A ±J spin glass on the honeycomb lattice, repeating every 32 sites

The infinite honeycomb lattice consists of the integer points (x, y) with x − y not divisible by 3, with metric R² = x² + xy + y². Spins σ = ±1 have H = −Σ J σσ′, with bonds on the pairs at R² = 1. The couplings have periods (4,4) and (−4,8). A cell's sites are a (1,0), b (0,1), c (2,1), d (0,2), e (1,2), f (3,2), g (−1,3), h (1,3), i (2,3), j (4,3), k (−1,4), l (0,4), m (2,4), n (3,4), o (−2,5), p (0,5), q (1,5), r (3,5), s (−2,6), t (−1,6), u (1,6), v (2,6), w (−3,7), x (−1,7), y (0,7), z (2,7), A (−2,8), B (0,8), C (1,8), D (−1,9), F (1,9), G (0,10). Two letters name a bond, which may cross into the next cell. Unless listed, J = 1.

Sample 1: J = −1 on cA, cD, eh, fi, fG, gk, jn, jw, ko, mq, nr, os, pq, pt, tx, uv, uy, xy, yB, CF.
Sample 2: J = −1 on ab, eh, jn, sw, uv, yB, BD.
Sample 3: J = −1 on aw, fD, jw, mn, nr, pt, sw, vz, xy, xA, yB, zC.
Sample 4: J = −1 on aA, bd, eh, gk, gz, pt, qu, yB.

Bound each sample's ground-state energy per cell, E₀, over all configurations of the infinite lattice.

Per cell, E = −S + 2W, where S is the sum of the strengths |J|, and W is that sum over the broken (positive) terms. A loop with a negative product of J is frustrated: it must break a bond. If such loops are weighted so that those through each term add to at most its strength, their total weight is at most W. Those tried here repeat no letter, and loops must close in the infinite lattice.

Sample 1 has S = 48. Its shortest candidates have 6 terms (abdecA, abrnjw, awstxA, cehifD, fimnjG, gkoFCz, klptso, mnrvuq, pquyxt, uvzCBy), and the best weights give W ≥ 5.
The certificate puts weight 1/2 on awstxA, abdecA, abrnjw, cehifD, fimnjG, gkoFCz, klptso, mnrvuq, pquyxt, uvzCBy. So E₀ ≥ −48 + 2·5 = −38.
Setting σ = +1 only on c, h, i, j, k, l, m, n, o, p, y, F, G breaks ce, jn, ko, tx, uv, so W = 5 and E₀ = −38.

Sample 2 has S = 48. Its shortest candidates have 6 terms (abdecA, awstxA, cehifD, dehlkg, fDBCFG, fimnjG, jwsoFG, mnrvuq), and the best weights give W ≥ 4.
The certificate puts weight 1 on awstxA, dehlkg, fDBCFG, mnrvuq. So E₀ ≥ −48 + 2·4 = −40.
Setting σ = −1 only on a, n, r, v, w, z, B, C, F, and reversing all spins with each step of (4,4), breaks aA, eh, mn, FG, so W = 4 and E₀ = −40. A ground state can break terms with spare strength only at zero density, and here these are ab, bd, br, ce, cA, cD, fi, gz, hi, im, jn, jw, jG, ko, lp, os, oF, pq, pt, uy, vz, xy, yB, zC.

Sample 3 has S = 48. Its shortest candidates have 6 terms (abrnjw, awstxA, bdgzvr, cAxyBD, cehifD, fDBCFG, fimnjG, gkoFCz, klptso, uvzCBy), and the best weights give W ≥ 5.
The certificate puts weight 1/2 on awstxA, abrnjw, bdgzvr, cAxyBD, cehifD, fDBCFG, fimnjG, gkoFCz, klptso, uvzCBy. So E₀ ≥ −48 + 2·5 = −38.
Setting σ = +1 only on j, n, o, s, t, x, B, C, D, F, G breaks aw, cD, fG, ko, vz, so W = 5 and E₀ = −38.

Sample 4 has S = 48. Its shortest candidates have 6 terms (awstxA, cAxyBD, cehifD, klptso, mnrvuq, uvzCBy), and the best weights give W ≥ 3.
The certificate puts weight 1 on cehifD, klptso, mnrvuq. So E₀ ≥ −48 + 2·3 = −42.
Setting σ = +1 only on c, d, e, g, t, u, x, y, A breaks cD, st, uv, so W = 3 and E₀ = −42.

All this took 0.5 s, with the cell's loops already listed.